A wire network of six cells at flux 3/10 per square

· · 1 2
3 4 5 ·
6 · · ·

Equal digits mark the unit squares of one cell, and thin wires follow the cells' outlines. With f = 3/10 flux quanta per square, bound the lowest eigenvalue λ of (−i d/ds − a)², where a is the vector potential along a wire and junctions are Kirchhoff. In a superconductor, λ sets the Little–Parks shift of Tc.

Bounds are rounded outwards (lower ones down, upper ones up). Percentages come from the printed bounds.

From the picture's lower left corner, the junctions are at A(3, 3), B(1, 2), C(2, 2), D(3, 2), E(0, 1), F(1, 1), G(2, 1). A ring of length P whose flux is δ from an integer costs at least (2πδ/P)². Share out each wire's kinetic energy among rings:

cells enclosed | wires | P | flux | level | share | share×level ≥
2 | AD AD′ | 4 | 3/10 | 9π²/400 | 1/2 | 0.111
6 | EF EF′ | 4 | 3/10 | 9π²/400 | 1/2 | 0.111
1, 2 | AC AD′ CD | 6 | 3/5 | 4π²/225 | 1/2 | 0.087
1, 5 | AC AD CG DG | 6 | 3/5 | 4π²/225 | 1/2 | 0.087
3, 4 | BC BE CG EF FG | 6 | 3/5 | 4π²/225 | 1/2 | 0.087
3, 6 | BE BF EF′ | 6 | 3/5 | 4π²/225 | 1/2 | 0.087
4, 5 | BC BF CD DG FG | 6 | 3/5 | 4π²/225 | 1/2 | 0.087

No wire's shares may exceed 1 in all, and each wire collects share×level from every ring through it. The phase θ is for later.

wire | cells beside it | ℓ | θ = 2πf∫x dy | share used | cost per probability
AC | 1 | 2 | −6π/5 | 1 | 0.087 + 0.087 = 0.174
AD | 1, 2 | 1 | −9π/5 | 1 | 0.111 + 0.087 = 0.198
AD′ | 2 | 3 | −12π/5 | 1 | 0.111 + 0.087 = 0.198
BC | 4 | 1 | 0 | 1 | 0.087 + 0.087 = 0.174
BE | 3 | 2 | 0 | 1 | 0.087 + 0.087 = 0.174
BF | 3, 4 | 1 | −3π/5 | 1 | 0.087 + 0.087 = 0.174
CD | 1, 5 | 1 | 0 | 1 | 0.087 + 0.087 = 0.174
CG | 4, 5 | 1 | −6π/5 | 1 | 0.087 + 0.087 = 0.174
DG | 5 | 2 | −9π/5 | 1 | 0.087 + 0.087 = 0.174
EF | 3, 6 | 1 | 0 | 1 | 0.111 + 0.087 = 0.198
EF′ | 6 | 3 | 3π/5 | 1 | 0.111 + 0.087 = 0.198
FG | 4 | 1 | 0 | 1 | 0.087 + 0.087 = 0.174

The cheapest wire bounds the whole, so λ ≥ 0.174, set by AC, BC, BE, BF, CD, CG, DG and FG. From above, London's trial state has constant modulus. If its phase winds (0, 0, 0, 0, 1, 0) times around the cells, its loop currents 2πj obey Kirchhoff's equations, with lengths as resistances and winding − flux as the source:

4j₁ − j₂ − j₅ = −3/10
−j₁ + 4j₂ = −3/10
4j₃ − j₄ − j₆ = −3/10
−j₃ + 4j₄ − j₅ = −3/10
−j₁ − j₄ + 4j₅ = 1 − 3/10
−j₃ + 4j₆ = −3/10

Thus j ≈ (−0.06207, −0.09052, −0.11841, −0.06905, 0.14222, −0.10460), and Σj×(right side) ≈ 0.23295. Times 4π², over the total length 19, this gives λ ≤ 0.4841. The windings (0, 0, 0, 0, 0, 0) give the next-lowest value, 0.4926.

Solving on each wire gives an exact count. The levels below k² number Σ⌊kℓ/π⌋ plus the negative pivots of the Hermitian matrix with diagonal Σ cot kℓ and off-diagonals −Σexp(iθ)/sin kℓ.

Here every kℓ is below π, so only the pivots count.

k | pivots, A to G | count
0.6135 | 1.50, 3.20, 2.92, 0.553, 0.956, 1.14, 0.0051 | 0
0.6136 | 1.50, 3.20, 2.92, 0.551, 0.955, 1.14, −0.00031 | 1

The count gives 0.37638 ≤ λ ≤ 0.37651. The rings reach 46% of that upper bound, and London's exceeds it by 29%.

The three methods at this and other fields:

flux f | rings' bound, best shares | λ | London's bound | windings
1/12 | 0.0252 | 0.0378 to 0.0379 | 0.0381 | (0, 0, 0, 0, 0, 0)
1/6 | 0.100 | 0.149 to 0.150 | 0.153 | (0, 0, 0, 0, 0, 0)
1/4 | 0.214 | 0.317 to 0.318 | 0.343 | (0, 0, 0, 0, 0, 0)
3/10 | 0.175 | 0.37638 to 0.37651 | 0.485 | (0, 0, 0, 0, 1, 0)
1/3 | 0.140 | 0.412 to 0.413 | 0.533 | (0, 0, 0, 0, 1, 0)
5/12 | 0.239 | 0.453 to 0.454 | 0.562 | (1, 0, 1, 0, 0, 0)
1/2 | 0.308 | 0.463 to 0.464 | 0.557 | (0, 1, 1, 0, 1, 0)